Casimir inequalities for the spin-½ Heisenberg kagome strip

Each cell n ∈ ℤ has spins aₙ, bₙ, cₙ, dₙ and fₙ of length ½ (ħ = 1), and

H = Σₙ [2 (aₙ·cₙ + bₙ·cₙ + cₙ·dₙ + cₙ·fₙ + aₙ·dₙ + bₙ·fₙ) + dₙ·aₙ₊₁ + fₙ·bₙ₊₁].

Bound the ground-state energy per cell, e, in exact rationals by adding angular momenta.

Bounds and percentage ranges are rounded outwards (lower ends down, upper ends up). The gap and percentages come from the printed bounds.

Averaged over n, let x = ⟨aₙ·cₙ + bₙ·cₙ + cₙ·dₙ + cₙ·fₙ⟩/4, y = ⟨aₙ·dₙ + bₙ·fₙ⟩/2 and z = ⟨dₙ·aₙ₊₁ + fₙ·bₙ₊₁⟩/2, so that e = 8x + 4y + 2z. A block here is two groups of spins, with one coupling inside each and one between them. The pairs in a group of total length A add up to [A(A + 1) − Σs(s + 1)]/2, and groups of lengths A ≥ B have a scalar product in [−B(A + 1), AB]. A block's lowest level, averaged over its images under the lattice's symmetries, is a linear inequality on the means, and a linear program combines these.

Single bonds give x ≥ −3/4, y ≥ −3/4 and z ≥ −3/4, so e ≥ −6 − 3 − 3/2 = −21/2 = −10.5.

Blocks of three spins:
- (a₁ + c₁ + d₁)² ≥ 3/4 (spin ½ or more) puts its three pairs' sum at or above (3/4 − 3×3/4)/2, so 2x + y ≥ −3/4 (the last optimum had −9/4).
Then e = 4(2x + y) + 2z ≥ −3 − 3/2 = −9/2 = −4.5. An optimal point is x = −1/4, y = −1/4, z = −3/4. Such blocks of four, five or six gain nothing in x, y and z alone.

Bring in the uncoupled p = ⟨cₙ·aₙ₊₁ + cₙ·bₙ₊₁ + dₙ·cₙ₊₁ + fₙ·cₙ₊₁⟩/4 and q = ⟨aₙ·aₙ₊₁ + bₙ·bₙ₊₁ + dₙ·dₙ₊₁ + fₙ·fₙ₊₁⟩/4, which must cancel in the end:
- c₁·(a₁ + b₁ + d₁ + f₁) ≥ −½×(2 + 1), so x ≥ −3/8.
- With a₁ + c₁ + a₂ of length ½ or 3/2, 3 d₁·(a₁ + c₁ + a₂) + a₁·c₁ + a₁·a₂ + c₁·a₂ is at least −9/4 − 3/4 = −3 or −15/4 + 3/4 = −3, so 4x + 3y + 3z + p + q ≥ −3.
- With a₁ + c₁ of length 0 or 1, −2 a₂·(a₁ + c₁) + a₁·c₁ is at least 0 − 3/4 = −3/4 or −1 + 1/4 = −3/4, so x − 2p − 2q ≥ −3/4.
Then e = x + 2(2x + y) + (2/3)(4x + 3y + 3z + p + q) + (1/3)(x − 2p − 2q) ≥ −3/8 − 3/2 − 2 − 1/4 = −33/8 = −4.125. An optimal point is x = −3/8, y = 0, z = −9/16, p = 1/4, q = −1/16.

Bring in the uncoupled r = ⟨aₙ·bₙ + dₙ·fₙ⟩/2 and t = ⟨aₙ·fₙ + bₙ·dₙ⟩/2, which must cancel in the end:
- With a₁ + b₁ + d₁ + f₁ of length 0, 1 or 2, 4 c₁·(a₁ + b₁ + d₁ + f₁) + a₁·b₁ + a₁·d₁ + a₁·f₁ + b₁·d₁ + b₁·f₁ + d₁·f₁ is at least 0 − 3/2 = −3/2, −4 − 1/2 = −9/2 or −6 + 3/2 = −9/2, so 8x + y + r + t ≥ −9/4.
- With a₁ + d₁ of length 0 or 1, −2 b₁·(a₁ + d₁) + a₁·d₁ is at least 0 − 3/4 = −3/4 or −1 + 1/4 = −3/4, so y − 2r − 2t ≥ −3/4.
Then e = (17/10)(2x + y) + (2/3)(4x + 3y + 3z + p + q) + (1/5)(8x + y + r + t) + (1/3)(x − 2p − 2q) + (1/10)(y − 2r − 2t) ≥ −51/40 − 2 − 9/20 − 1/4 − 3/40 = −81/20 = −4.05. An optimal point is x = −3/10, y = −3/20, z = −21/40, p = 3/40, q = 3/20, r = 3/40, t = 9/40.

All two-group blocks of up to six among seven consecutive spins (ordered a₁, b₁, c₁, d₁, f₁, a₂, …), with 12 unknowns, stay at −81/20. The uncoupled p, q, r and t were picked with hindsight, by trying subsets of the means in this program's certificate.

From above, take products of blocks in which two groups at full length are coupled to their least total spin. The projection theorem gives the moments, and a bond between blocks has their product. Periods of 1 and 2 cells were searched.
- Single spins, repeated every cell: point a₁, b₁ up and c₁, d₁, f₁ down. Then x = (−2×1/4 + 2×1/4)/4 = 0, y = −1/4 and z = −1/4, so e ≤ −3/2 = −1.5.
- Pairs, repeated every two cells: couple a₁ with d₁ to a singlet, so that ⟨a₁·d₁⟩ = −3/4; likewise b₁ with c₁; likewise f₁ with b₂; likewise a₂ with d₂; likewise c₂ with f₂. Then x = (−2×3/4 + 6×0)/8 = −3/16, y = (−2×3/4 + 2×0)/4 = −3/8 and z = (3×0 − 3/4)/4 = −3/16, so e ≤ −27/8 = −3.375.
- Up to five spins: nothing lower was found.

Numerically, weighted clusters of 13 spins certify e ≥ −3.647 (0.5 s for the best cluster tried), and a matrix-product state of bond dimension 32 certifies e ≤ −3.545 (1 s). The gap between the rational bounds −81/20 and −27/8 is 0.675, about 19% of |e| ≈ 3.545. By the numerical bounds, the rational lower bound's own error is 59 to 75% of that gap.

The matrix-product state has x = −0.228, y = −0.221, z = −0.419, p = 0.068, q = 0.081, r = 0.014 and t = 0.059 (uncertified). Its excess over −81/20 is the sum of each inequality's slack times its multiplier:

inequality | slack | multiplier | product
2x + y ≥ −3/4 | 0.073 | 17/10 | 0.124
4x + 3y + 3z + p + q ≥ −3 | 0.317 | 2/3 | 0.211
8x + y + r + t ≥ −9/4 | 0.278 | 1/5 | 0.056
x − 2p − 2q ≥ −3/4 | 0.224 | 1/3 | 0.075
y − 2r − 2t ≥ −3/4 | 0.383 | 1/10 | 0.038

These products, from the rounded means, add up to 0.504.